Weighted Anderson clusters for the spin-½ Heisenberg chain of linked squares

Each cell n ∈ ℤ has spins aₙ, bₙ, cₙ and dₙ of length ½ (ħ = 1), and

H = Σₙ [aₙ·bₙ + aₙ·cₙ + bₙ·dₙ + cₙ·dₙ + 0.75 dₙ·aₙ₊₁].

Bound the ground-state energy per cell, e, by sharing each coupling among its copies in a finite cluster, equally and then optimally.

Gaps and percentage ranges come from the printed, rounded bounds, and the ranges are rounded outwards (lower ends down, upper ends up).

If the translates of K add up to H, then e is at least K's lowest level. All bounds are verified and rounded outwards. On the consecutive sites a₁, b₁, c₁, d₁, a₂ (written a₁…a₂), equal shares give

K = a₁·b₁ + a₁·c₁ + b₁·d₁ + c₁·d₁ + (3/4) d₁·a₂.

The sectors of K begin at −2.1104 for total spin ½ (5 multiplets), −0.964 for 3/2 (4) and 1.1875 for 5/2 (1). So e ≥ −2.111.

On a₁…a₃, equal shares give

K = (1/2) (a₁·b₁ + a₂·b₂ + a₁·c₁ + a₂·c₂ + b₁·d₁ + b₂·d₂ + c₁·d₁ + c₂·d₂) + (3/8) (d₁·a₂ + d₂·a₃).

The sectors of K begin at −2.080 for total spin ½ (42 multiplets), −1.647 for 3/2 (48), −0.987 for 5/2 (27), 0.019 for 7/2 (8) and 1.1875 for 9/2 (1). So e ≥ −2.080.

The lowest multiplet has ⟨a₁·b₁⟩ = −0.499 and ⟨a₂·b₂⟩ = −0.482; ⟨a₁·c₁⟩ = −0.499 and ⟨a₂·c₂⟩ = −0.482; ⟨b₁·d₁⟩ = −0.486 and ⟨b₂·d₂⟩ = −0.442; ⟨c₁·d₁⟩ = −0.486 and ⟨c₂·d₂⟩ = −0.442; ⟨d₁·a₂⟩ = −0.14 and ⟨d₂·a₃⟩ = −0.31. To first order, moving part of a positive coupling to a copy with a higher mean raises the level. Optimizing and rounding gives

K = 0.05 a₁·b₁ + 0.95 a₂·b₂ + 0.05 a₁·c₁ + 0.95 a₂·c₂ + 0.4 b₁·d₁ + 0.6 b₂·d₂ + 0.4 c₁·d₁ + 0.6 c₂·d₂ + 0.55 d₁·a₂ + 0.2 d₂·a₃.

The sectors of K begin at −2.0522 for total spin ½, −1.983 for 3/2, −1.458 for 5/2, −0.624 for 7/2 and 1.1875 for 9/2. So e ≥ −2.0522. This cluster's −2.0518 in the table below uses the shares before rounding.

Matrix-product states of bond dimension χ give e ≤ −1.736 (χ = 2), −2.0464 (χ = 4), −2.04809 (χ = 8) and −2.04811 (χ = 16 to 48). For 14 of the 34 clusters tried, picked by their results, the table has the lower bound with equal shares, that level's total spin, and the bound with optimized shares. A gap is the distance to −2.04811 as a fraction of |e| ≈ 2.04811.

cluster | spins | states | equal shares | total spin | gap | optimized | gap | time
a₁…a₂ | 5 | 32 | −2.111 | ½ | 3.1% | −2.111 | 3.1% | 0.01 s
d₁…a₃ | 6 | 64 | −2.061 | 1 | 0.63% | −2.061 | 0.63% | 0.01 s
a₁…c₂ | 7 | 128 | −2.070 | ½ | 1.1% | −2.061 | 0.63% | 0.02 s
b₁…a₃ | 8 | 256 | −2.085 | 0 | 1.8% | −2.061 | 0.63% | 0.02 s
a₁…a₃ | 9 | 512 | −2.080 | ½ | 1.6% | −2.0518 | 0.18% | 0.04 s
b₁…c₃ | 10 | 1024 | −2.0520 | 1 | 0.19% | −2.0506 | 0.12% | 0.04 s
a₁…c₃ | 11 | 2048 | −2.061 | ½ | 0.63% | −2.0497 | 0.078% | 0.1 s
a₁…d₃ | 12 | 4096 | −2.077 | 0 | 1.4% | −2.0497 | 0.078% | 0.5 s
b₁…a₄ | 12 | 4096 | −2.063 | 1 | 0.73% | −2.04901 | 0.044% | 0.4 s
c₁…b₄ | 12 | 4096 | −2.258 | 0 | 10% | −2.0507 | 0.13% | 0.4 s
d₁…c₄ | 12 | 4096 | −2.063 | 1 | 0.73% | −2.04901 | 0.044% | 0.3 s
a₁…a₄ | 13 | 8192 | −2.070 | ½ | 1.1% | −2.04880 | 0.034% | 0.4 s
b₁…c₄ | 14 | 16384 | −2.0502 | 0 | 0.10% | −2.04894 | 0.041% | 1 s
d₁…a₅ | 14 | 16384 | −2.0578 | 1 | 0.47% | −2.04855 | 0.021% | 0.9 s

So −2.04855 ≤ e ≤ −2.04811. The lower bound comes from the row d₁…a₅, by a separate certificate that is not printed. Optimized, a₁…c₃ already beats the −2.0502 of 14 spins with equal shares. On a₁…c₃ optimizing gains 0.0113. With the rest kept equal, reweighting aₙ·bₙ, aₙ·cₙ, bₙ·dₙ and cₙ·dₙ alone recovers over 99.9% of the unrounded gain; dₙ·aₙ₊₁ alone, under 0.1%.

On d₁…a₅, the rounded shares below, listed from left to right, prove e ≥ −2.04860. This cluster's −2.04855 in the table above uses the shares before rounding. At the optimum, some state of the lowest level gives all copies of a term one mean. The means are uncertified.

term | copies' means at equal shares | new shares | common mean at the optimum | trial state
aₙ·bₙ | −0.47, −0.49, −0.49 | 0.15, 0.51, 0.34 | −0.486 | −0.486
aₙ·cₙ | −0.47, −0.49, −0.49 | 0.15, 0.51, 0.34 | −0.486 | −0.486
bₙ·dₙ | −0.49, −0.49, −0.47 | 0.34, 0.51, 0.15 | −0.486 | −0.486
cₙ·dₙ | −0.49, −0.49, −0.47 | 0.34, 0.51, 0.15 | −0.486 | −0.486
dₙ·aₙ₊₁ | −0.23, −0.10, −0.10, −0.23 | 0.06, 0.32, 0.31, 0.06 | −0.138 | −0.136

The classical energy is −1.1875, so fluctuations deepen it by 72.4 to 72.6%. Linear spin-wave theory gives −1.8784, above [−2.04855, −2.04811].

With coupling J on dₙ·aₙ₊₁, the cluster a₁…a₃ has these rounded best shares. The upper bounds use χ ≤ 16.

J | equal-share bound | shares of aₙ·bₙ | aₙ·cₙ | bₙ·dₙ | cₙ·dₙ | dₙ·aₙ₊₁ | e ≥ | e ≤
0.375 | −2.0183 | 0.02, 0.98 | 0.02, 0.98 | 0.36, 0.64 | 0.36, 0.64 | 0.26, 0.115 | −2.01186 | −2.01126
1.125 | −2.188 | 0.1, 0.9 | 0.1, 0.9 | 0.5, 0.5 | 0.5, 0.5 | 0.8, 0.325 | −2.128 | −2.114
1.5 | −2.334 | 0.1, 0.9 | 0.1, 0.9 | 0.5, 0.5 | 0.5, 0.5 | 1.2, 0.3 | −2.240 | −2.212
2.25 | −2.709 | 0.1, 0.9 | 0.1, 0.9 | 0.7, 0.3 | 0.7, 0.3 | 1.9, 0.35 | −2.546 | −2.499